Replacing the repulsion by a one-electron potential: a lower bound on the ground-state energy of Tl⁶¹⁺

In Tl⁶¹⁺, N = 20 electrons move around a fixed nucleus of charge Z = 81. In atomic units their nonrelativistic Hamiltonian is H = Σ h_i + Σ 1/r_ij, with h = −½∇² − Z/r and the second sum over the 190 pairs. We bound the ground-state energy E in the continuum, by a method that needs only a one-electron problem, however many electrons there are. The final bounds have been verified with all rounding errors included, and the other numbers are only computed. Proved bounds are rounded outwards, and the windows and percentages based on them come from the printed numbers. Some other working uses unrounded values, so its last digits may not match, and a number printed as zero may only be small.

The Hartree–Fock state 1s² 2s² 2p⁶ 3s² 3p⁶ 3d² ³F gives E ≤ −15117.8. Let ρ be its spherically averaged density. Its repulsion, 1572.0, is the classical energy of ρ, 1762.8, less an exchange energy of 190.8, in which we include the electrons' interaction with themselves. Here it is by shells, with each pair's exchange divided equally.
shell | electrons | mean radius | mean of ρ | mean of ρ^(1/3) | exchange per electron
n = 1 | 2 | 0.0187 | 50598 | 33.0 | 28.4
n = 2 | 8 | 0.0688 | 4687 | 13.9 | 10.8
n = 3 | 10 | 0.173 | 975 | 6.49 | 4.75

Onsager's lemma
Smear each electron into a Gaussian charge, proportional to exp(−|x − r_i|²/a²), whose width a may depend on its distance from the nucleus. Two such charges, of widths a and a′, repel by erf(r/√(a² + a′²))/r, which is less than 1/r, and each has a self-energy of 1/(√(2π) a). Now take any fixed screening charge σ. The smeared electrons minus σ have a nonnegative Coulomb energy, and expanding that gives Σ 1/r_ij ≥ Σ U(r_i) − C. Here C is the Coulomb energy of σ, and U is a smeared electron's energy in the field of σ, less its self-energy. If σ is a sum of Gaussians on the nucleus, with charges q_k and widths b_k, then
U(r) = Σ q_k erf(r/√(a² + b_k²))/r − 1/(√(2π) a), and C = Σ_jk q_j q_k/√(π(b_j² + b_k²)).
So E is at least the sum of the N lowest levels of h + U, counted with spin (an electron with no bound level left goes to the edge of the continuum), less C.

The distance of this bound from the Hartree–Fock energy has three parts. The smearing costs each electron the amount by which U falls short of the potential of σ, where the Hartree–Fock state saves only its exchange energy. The mismatch is the Coulomb energy of ρ − σ. The relaxation is how far the lowest levels of h + U lie below its mean in the Hartree–Fock orbitals.

One width for all
For σ, take one Gaussian for each shell, with that shell's charge and with b = (√π/2) times its mean radius. That makes b = 0.017, 0.061 and 0.15. In a uniform density ρ, smearing costs an electron πρa² + 1/(√(2π) a), which is least at a = 0.399ρ^(−1/3), where it is 1.5ρ^(1/3). The mean of ρ over all the electrons is 7422, which suggests a = 0.020. The true density varies within that distance, so we try some larger widths too.
a | N/(√(2π) a) | cost of smearing | bound
0.02 | 398.9 | 511.5 | −15443.9
0.031 | 257.4 | 480.5 | −15413.1
0.045 | 177.3 | 556.1 | −15489.8
The best is a = 0.031. Its distance from the Hartree–Fock energy is 480.5 − 190.8 for the smearing, plus 4.9 for the mismatch and 0.6 for the relaxation.

A width that depends on position
The cost of smearing per electron is 67.6 for n = 1, 24.2 for n = 2 and 15.2 for n = 3. With the right width everywhere, 1.5ρ^(1/3) suggests 49.6, 20.8 and 9.73, or 363 in all. The width at one radius affects U only at that radius, so the best rule is simply to maximize U at each r.
r | σ(r) | 0.399σ^(−1/3) | best a | potential of σ | best U
0.019 | 27232 | 0.013 | 0.014 | 311 | 268
0.069 | 2191 | 0.031 | 0.031 | 202 | 183
0.17 | 150 | 0.075 | 0.068 | 111 | 103
We compare the best a with a straight line roughly matched to it, and with a flatter and a steeper line.
width | cost of smearing | bound
a = 0.0075 + 0.16r | 441.0 | −15373.1
a = 0.0075 + 0.33r | 362.2 | −15294.3
a = 0.0075 + 0.52r | 397.8 | −15329.9
the best at each r | 360.6 | −15292.7
We use the best width from now on. The distance from the Hartree–Fock energy is 360.6 − 190.8 for the smearing, plus 4.9 for the mismatch and 0.2 for the relaxation.

Improving the screening charge, step 1
The bound is stationary in σ when σ equals the smeared density of the electrons that fill the levels of h + U. That isn't the Hartree–Fock density, since U isn't the Hartree–Fock field, and the smearing spreads the charge. So we scan for a better σ, solving again for every try. We raise and lower each Gaussian's width and charge in turn, by three different amounts, and move two different amounts of charge each way between neighbouring Gaussians. Taking each change at its best amount, we list the two best changes and two others drawn at random. We make the best change if it gains at least 0.15% of the distance from the Hartree–Fock energy, and at least one unit in the bound's last printed digit. We also compare σ with the smeared density, though the scan doesn't use that comparison.
charge within a radius | 0.02 | 0.073 | 0.18 | 0.38
of σ | 1.36 | 7.45 | 15.89 | 19.95
of the smeared electrons | 1.20 | 7.21 | 14.94 | 19.71
Of the scan's 44 tries, these four include the best.
try | gain
change the width 0.017 to 0.02 | 0.57
move a charge of 0.5 from the width 0.061 to the width 0.017 | −5.05
lower the charge of the Gaussian of width 0.061 to 7.5 | 2.37
change the width 0.15 to 0.18 | 2.55
So we change the width 0.15 to 0.18. The bound is −15290.2. Its distance from the Hartree–Fock energy is 354.5 − 190.8 for the smearing, plus 7.7 for the mismatch and 0.9 for the relaxation.

Improving the screening charge, step 2
charge within a radius | 0.02 | 0.073 | 0.22 | 0.45
of σ | 1.35 | 7.15 | 16.06 | 19.94
of the smeared electrons | 1.20 | 7.24 | 16.88 | 19.92
Of the scan's 44 tries, these four include the best.
try | gain
change the width 0.017 to 0.018 | 0.41
move a charge of 0.5 from the width 0.017 to the width 0.061 | −1.41
change the width 0.061 to 0.066 | −2.21
change the width 0.18 to 0.17 | 0.59
So we change the width 0.18 to 0.17. The bound is −15289.6. Its distance from the Hartree–Fock energy is 356.4 − 190.8 for the smearing, plus 5.5 for the mismatch and 0.6 for the relaxation.

Improving the screening charge, step 3
charge within a radius | 0.02 | 0.073 | 0.2 | 0.43
of σ | 1.35 | 7.23 | 15.71 | 19.95
of the smeared electrons | 1.20 | 7.23 | 15.99 | 19.88
Of the scan's 44 tries, these four include the best.
try | gain
change the width 0.017 to 0.018 | 0.43
lower the charge of the Gaussian of width 0.017 to 1.85 | 0.03
change the width 0.061 to 0.057 | −1.72
change the width 0.17 to 0.18 | −0.59
So we change the width 0.017 to 0.018. The bound is −15289.1. Its distance from the Hartree–Fock energy is 354.5 − 190.8 for the smearing, plus 7.0 for the mismatch and 0.6 for the relaxation.

Improving the screening charge, step 4
The best of the scan's 44 tries is to change the width 0.018 to 0.019. It would gain only 0.12, so we keep σ as it is.

The proof
The screening charge has q = 2 with b = 0.018, q = 8 with b = 0.061 and q = 10 with b = 0.17, so C ≤ 1657.57. For a fixed width U falls with r, so its values on a fine grid give a step function below it. Counting the nodes of the radial equation for each l (Sturm) then proves these lower bounds on the levels, and that no other level is below the last of them.
level | electrons | Hartree–Fock orbital energy | level of h + U ≥
1s | 2 | −3016.04 | −3023.10
2s | 2 | −643.33 | −646.46
2p | 6 | −625.90 | −631.77
3s | 2 | −255.30 | −257.36
3p | 6 | −247.66 | −251.21
3d | 2 | −237.53 | −240.69
These sum to −13633.10 over the electrons. So −15290.7 ≤ E ≤ −15117.8. The window of 172.9 is 1.1% of the energy, and 0.91 times the exchange energy. The grid and the rounding account for 1.6 of it.

A second case, with the same method and notation
In Tl⁴⁶⁺, N = 35 electrons move around a fixed nucleus of charge Z = 81. In atomic units their nonrelativistic Hamiltonian is H = Σ h_i + Σ 1/r_ij, with h = −½∇² − Z/r and the second sum over the 595 pairs. We bound the ground-state energy E in the continuum, by a method that needs only a one-electron problem, however many electrons there are.

The Hartree–Fock state 1s² 2s² 2p⁶ 3s² 3p⁶ 3d¹⁰ 4s² 4p⁵ ²P° gives E ≤ −17505.5. Let ρ be its spherically averaged density. Its repulsion, 3292.3, is the classical energy of ρ, 3555.2, less an exchange energy of 262.9, in which we include the electrons' interaction with themselves. Here it is by shells, with each pair's exchange divided equally.
shell | electrons | mean radius | mean of ρ | mean of ρ^(1/3) | exchange per electron
n = 1 | 2 | 0.0187 | 50830 | 33.1 | 28.4
n = 2 | 8 | 0.0694 | 4919 | 14.5 | 11.6
n = 3 | 18 | 0.172 | 851 | 7.39 | 5.42
n = 4 | 7 | 0.378 | 348 | 3.32 | 2.28

One width for all
For σ, take one Gaussian for each shell, with that shell's charge and with b = (√π/2) times its mean radius. That makes b = 0.017, 0.061, 0.15 and 0.34. The mean of ρ over all the electrons is 4536, which suggests a = 0.024. The true density varies within that distance, so we try some larger widths too.
a | N/(√(2π) a) | cost of smearing | bound
0.024 | 581.8 | 753.5 | −18002.1
0.036 | 387.9 | 712.0 | −17960.5
0.053 | 263.5 | 832.7 | −18083.5
The best is a = 0.036. Its distance from the Hartree–Fock energy is 712.0 − 262.9 for the smearing, plus 4.7 for the mismatch and 1.2 for the relaxation.

A width that depends on position
The cost of smearing per electron is 77.6 for n = 1, 27.1 for n = 2, 14.2 for n = 3 and 12.1 for n = 4. With the right width everywhere, 1.5ρ^(1/3) suggests 49.7, 21.8, 11.1 and 4.97, or 508 in all.
r | σ(r) | 0.399σ^(−1/3) | best a | potential of σ | best U
0.019 | 27682 | 0.013 | 0.014 | 394 | 351
0.069 | 2567 | 0.029 | 0.029 | 282 | 261
0.17 | 293 | 0.060 | 0.058 | 175 | 165
0.38 | 10.7 | 0.18 | 0.14 | 90.0 | 86.2
We compare the best a with a straight line roughly matched to it, and with a flatter and a steeper line.
width | cost of smearing | bound
a = 0.0075 + 0.15r | 627.6 | −17875.2
a = 0.0075 + 0.29r | 512.7 | −17760.2
a = 0.0075 + 0.47r | 569.4 | −17817.0
the best at each r | 508.4 | −17755.9
We use the best width from now on. The distance from the Hartree–Fock energy is 508.4 − 262.9 for the smearing, plus 4.7 for the mismatch and 0.2 for the relaxation.

Improving the screening charge, step 1
charge within a radius | 0.02 | 0.073 | 0.18 | 0.41 | 0.85
of σ | 1.37 | 8.10 | 21.27 | 32.12 | 34.96
of the smeared electrons | 1.20 | 7.78 | 20.36 | 31.47 | 34.90
Of the scan's 60 tries, these four include the best.
try | gain
change the width 0.15 to 0.16 | 3.47
move a charge of 2 from the width 0.15 to the width 0.34 | 3.46
move a charge of 2 from the width 0.34 to the width 0.15 | −10.68
change the width 0.34 to 0.41 | 1.60
So we change the width 0.15 to 0.16. The bound is −17752.5. Its distance from the Hartree–Fock energy is 504.4 − 262.9 for the smearing, plus 4.5 for the mismatch and 0.9 for the relaxation.

Improving the screening charge, step 2
charge within a radius | 0.02 | 0.073 | 0.19 | 0.41 | 0.85
of σ | 1.37 | 7.88 | 21.20 | 32.08 | 34.96
of the smeared electrons | 1.21 | 7.83 | 21.46 | 31.57 | 34.91
Of the scan's 60 tries, these four include the best.
try | gain
change the width 0.017 to 0.02 | 0.53
lower the charge of the Gaussian of width 0.017 to 1.85 | 0.34
change the width 0.34 to 0.37 | 0.20
raise the charge of the Gaussian of width 0.34 to 7.5 | −0.58
So we change the width 0.017 to 0.02. The bound is −17751.9. Its distance from the Hartree–Fock energy is 498.9 − 262.9 for the smearing, plus 9.3 for the mismatch and 1.0 for the relaxation.

Improving the screening charge, step 3
The best of the scan's 60 tries is to change the width 0.34 to 0.37. It would gain only 0.18, so we keep σ as it is.

The proof
The screening charge has q = 2 with b = 0.02, q = 8 with b = 0.061, q = 18 with b = 0.16 and q = 7 with b = 0.34, so C ≤ 3453.46. For a fixed width U falls with r, so its values on a fine grid give a step function below it. Counting the nodes of the radial equation for each l (Sturm) then proves these lower bounds on the levels, and that no other level is below the last of them.
level | electrons | Hartree–Fock orbital energy | level of h + U ≥
1s | 2 | −2936.29 | −2943.99
2s | 2 | −568.75 | −570.07
2p | 6 | −550.09 | −553.79
3s | 2 | −197.41 | −198.00
3p | 6 | −188.75 | −190.29
3d | 10 | −173.03 | −175.73
4s | 2 | −95.04 | −95.98
4p | 5 | −90.97 | −92.49
These sum to −14300.31 over the electrons. So −17753.8 ≤ E ≤ −17505.5. The window of 248.3 is 1.4% of the energy, and 0.94 times the exchange energy. The grid and the rounding account for 1.9 of it.

A third case, with the same method and notation
In Tl¹³⁺, N = 68 electrons move around a fixed nucleus of charge Z = 81. In atomic units their nonrelativistic Hamiltonian is H = Σ h_i + Σ 1/r_ij, with h = −½∇² − Z/r and the second sum over the 2278 pairs. We bound the ground-state energy E in the continuum, by a method that needs only a one-electron problem, however many electrons there are.

The Hartree–Fock state 1s² 2s² 2p⁶ 3s² 3p⁶ 3d¹⁰ 4s² 4p⁶ 4d¹⁰ 4f¹⁴ 5s² 5p⁶ ¹S gives E ≤ −18911.8. Let ρ be its spherically averaged density. Its repulsion, 6582.0, is the classical energy of ρ, 6925.6, less an exchange energy of 343.6, in which we include the electrons' interaction with themselves. Here it is by shells, with each pair's exchange divided equally.
shell | electrons | mean radius | mean of ρ | mean of ρ^(1/3) | exchange per electron
n = 1 | 2 | 0.0187 | 50734 | 33.1 | 28.4
n = 2 | 8 | 0.0695 | 4951 | 14.6 | 11.7
n = 3 | 18 | 0.176 | 860 | 7.62 | 5.72
n = 4 | 32 | 0.442 | 141 | 3.60 | 2.58
n = 5 | 8 | 0.949 | 57.4 | 1.44 | 0.981

One width for all
For σ, take one Gaussian for each shell, with that shell's charge and with b = (√π/2) times its mean radius. That makes b = 0.017, 0.062, 0.16, 0.39 and 0.84. The mean of ρ over all the electrons is 2375, which suggests a = 0.030. The true density varies within that distance, so we try some larger widths too.
a | N/(√(2π) a) | cost of smearing | bound
0.03 | 904.3 | 1152.6 | −19731.7
0.045 | 602.8 | 1063.0 | −19642.5
0.066 | 411.0 | 1203.8 | −19788.3
The best is a = 0.045. Its distance from the Hartree–Fock energy is 1063.0 − 343.6 for the smearing, plus 5.2 for the mismatch and 6.0 for the relaxation.

A width that depends on position
The cost of smearing per electron is 91.5 for n = 1, 31.7 for n = 2, 13.6 for n = 3, 9.65 for n = 4 and 9.12 for n = 5. With the right width everywhere, 1.5ρ^(1/3) suggests 49.7, 22.0, 11.4, 5.40 and 2.16, or 671 in all.
r | σ(r) | 0.399σ^(−1/3) | best a | potential of σ | best U
0.019 | 27329 | 0.013 | 0.014 | 464 | 420
0.069 | 2499 | 0.029 | 0.029 | 353 | 333
0.18 | 305 | 0.059 | 0.058 | 241 | 231
0.44 | 29.4 | 0.13 | 0.13 | 138 | 133
0.95 | 0.931 | 0.41 | 0.32 | 70.6 | 68.9
We compare the best a with a straight line roughly matched to it, and with a flatter and a steeper line.
width | cost of smearing | bound
a = 0.0075 + 0.13r | 880.0 | −19455.9
a = 0.0075 + 0.27r | 676.7 | −19250.9
a = 0.0075 + 0.42r | 744.5 | −19319.4
the best at each r | 669.6 | −19243.8
We use the best width from now on. The distance from the Hartree–Fock energy is 669.6 − 343.6 for the smearing, plus 5.2 for the mismatch and 0.7 for the relaxation.

Improving the screening charge, step 1
charge within a radius | 0.02 | 0.074 | 0.19 | 0.47 | 1 | 2.1
of σ | 1.36 | 8.02 | 22.92 | 47.86 | 64.52 | 67.95
of the smeared electrons | 1.20 | 8.03 | 22.77 | 47.43 | 63.92 | 67.91
Of the scan's 76 tries, these four include the best.
try | gain
change the width 0.017 to 0.02 | 0.47
lower the charge of the Gaussian of width 0.017 to 1.85 | 0.58
raise the charge of the Gaussian of width 0.017 to 2.15 | −1.72
lower the charge of the Gaussian of width 0.84 to 7.5 | 0.08
So we lower the charge of the Gaussian of width 0.017 to 1.85. The bound is −19243.2. Its distance from the Hartree–Fock energy is 666.7 − 343.6 for the smearing, plus 7.0 for the mismatch and 1.3 for the relaxation.

Improving the screening charge, step 2
The best of the scan's 76 tries is to change the width 0.017 to 0.018. It would gain only 0.14, so we keep σ as it is.

The proof
The screening charge has q = 1.85 with b = 0.017, q = 8 with b = 0.062, q = 18 with b = 0.16, q = 32 with b = 0.39 and q = 8 with b = 0.84, so C ≤ 6870.07. For a fixed width U falls with r, so its values on a fine grid give a step function below it. Counting the nodes of the radial equation for each l (Sturm) then proves these lower bounds on the levels, and that no other level is below the last of them.
level | electrons | Hartree–Fock orbital energy | level of h + U ≥
1s | 2 | −2860.77 | −2866.21
2s | 2 | −493.77 | −493.59
2p | 6 | −474.95 | −477.58
3s | 2 | −126.23 | −125.10
3p | 6 | −117.29 | −117.01
3d | 10 | −100.82 | −101.30
4s | 2 | −35.83 | −35.48
4p | 6 | −31.86 | −31.85
4d | 10 | −24.56 | −24.94
4f | 14 | −14.70 | −15.46
5s | 2 | −12.77 | −13.20
5p | 6 | −11.16 | −11.83
These sum to −12375.62 over the electrons. So −19245.7 ≤ E ≤ −18911.8. The window of 333.9 is 1.8% of the energy, and 0.97 times the exchange energy. The grid and the rounding account for 2.5 of it.

A fourth case, with the same method and notation
In Tl²⁺, N = 79 electrons move around a fixed nucleus of charge Z = 81. In atomic units their nonrelativistic Hamiltonian is H = Σ h_i + Σ 1/r_ij, with h = −½∇² − Z/r and the second sum over the 3081 pairs. We bound the ground-state energy E in the continuum, by a method that needs only a one-electron problem, however many electrons there are.

The Hartree–Fock state 1s² 2s² 2p⁶ 3s² 3p⁶ 3d¹⁰ 4s² 4p⁶ 4d¹⁰ 4f¹⁴ 5s² 5p⁶ 5d¹⁰ 6s ²S gives E ≤ −18961.0. Let ρ be its spherically averaged density. Its repulsion, 7178.5, is the classical energy of ρ, 7530.4, less an exchange energy of 351.9, in which we include the electrons' interaction with themselves. Here it is by shells, with each pair's exchange divided equally.
shell | electrons | mean radius | mean of ρ | mean of ρ^(1/3) | exchange per electron
n = 1 | 2 | 0.0187 | 50717 | 33.1 | 28.4
n = 2 | 8 | 0.0695 | 4952 | 14.6 | 11.7
n = 3 | 18 | 0.176 | 859 | 7.62 | 5.72
n = 4 | 32 | 0.446 | 140 | 3.59 | 2.58
n = 5 | 18 | 1.20 | 28.9 | 1.25 | 0.886
n = 6 | 1 | 2.64 | 7.64 | 0.361 | 0.245

One width for all
For σ, take one Gaussian for each shell, with that shell's charge and with b = (√π/2) times its mean radius. That makes b = 0.017, 0.062, 0.16, 0.4, 1.1 and 2.3. The mean of ρ over all the electrons is 2045, which suggests a = 0.031. The true density varies within that distance, so we try some larger widths too.
a | N/(√(2π) a) | cost of smearing | bound
0.031 | 1016.7 | 1277.6 | −19895.7
0.047 | 670.6 | 1160.1 | −19779.6
0.069 | 456.8 | 1297.1 | −19924.1
The best is a = 0.047. Its distance from the Hartree–Fock energy is 1160.1 − 351.9 for the smearing, plus 5.2 for the mismatch and 5.1 for the relaxation.

A width that depends on position
The cost of smearing per electron is 94.7 for n = 1, 33.0 for n = 2, 13.6 for n = 3, 9.33 for n = 4, 8.64 for n = 5 and 8.51 for n = 6. With the right width everywhere, 1.5ρ^(1/3) suggests 49.6, 22.0, 11.4, 5.39, 1.87 and 0.542, or 687 in all.
r | σ(r) | 0.399σ^(−1/3) | best a | potential of σ | best U
0.019 | 27322 | 0.013 | 0.014 | 470 | 426
0.069 | 2492 | 0.029 | 0.029 | 359 | 339
0.18 | 300 | 0.060 | 0.059 | 248 | 238
0.45 | 27.7 | 0.13 | 0.13 | 143 | 139
1.2 | 0.761 | 0.44 | 0.39 | 63.6 | 62.2
2.6 | 0.0132 | 1.7 | 0.98 | 30.3 | 29.8
We compare the best a with a straight line roughly matched to it, and with a flatter and a steeper line.
width | cost of smearing | bound
a = 0.0075 + 0.16r | 818.1 | −19437.6
a = 0.0075 + 0.32r | 691.8 | −19309.0
a = 0.0075 + 0.51r | 893.2 | −19516.7
the best at each r | 684.6 | −19301.6
We use the best width from now on. The distance from the Hartree–Fock energy is 684.6 − 351.9 for the smearing, plus 5.2 for the mismatch and 2.7 for the relaxation.

Improving the screening charge, step 1
The best of the scan's 92 tries is to change the width 0.017 to 0.02. It would gain only 0.45, so we keep σ as it is.

The proof
The screening charge has q = 2 with b = 0.017, q = 8 with b = 0.062, q = 18 with b = 0.16, q = 32 with b = 0.4, q = 18 with b = 1.1 and q = 1 with b = 2.3, so C ≤ 7441.15. For a fixed width U falls with r, so its values on a fine grid give a step function below it. Counting the nodes of the radial equation for each l (Sturm) then proves these lower bounds on the levels, and that no other level is below the last of them.
level | electrons | Hartree–Fock orbital energy | level of h + U ≥
1s | 2 | −2852.16 | −2854.04
2s | 2 | −485.17 | −485.26
2p | 6 | −466.34 | −468.90
3s | 2 | −117.76 | −117.64
3p | 6 | −108.81 | −109.50
3d | 10 | −92.32 | −93.87
4s | 2 | −27.49 | −27.67
4p | 6 | −23.53 | −24.02
4d | 10 | −16.26 | −17.16
4f | 14 | −6.39 | −7.76
5s | 2 | −5.22 | −5.62
5p | 6 | −3.84 | −4.34
5d | 10 | −1.57 | −2.18
6s | 1 | −0.91 | −1.20
These sum to −11862.96 over the electrons. So −19304.2 ≤ E ≤ −18961.0. The window of 343.2 is 1.8% of the energy, and 0.98 times the exchange energy. The grid and the rounding account for 2.6 of it.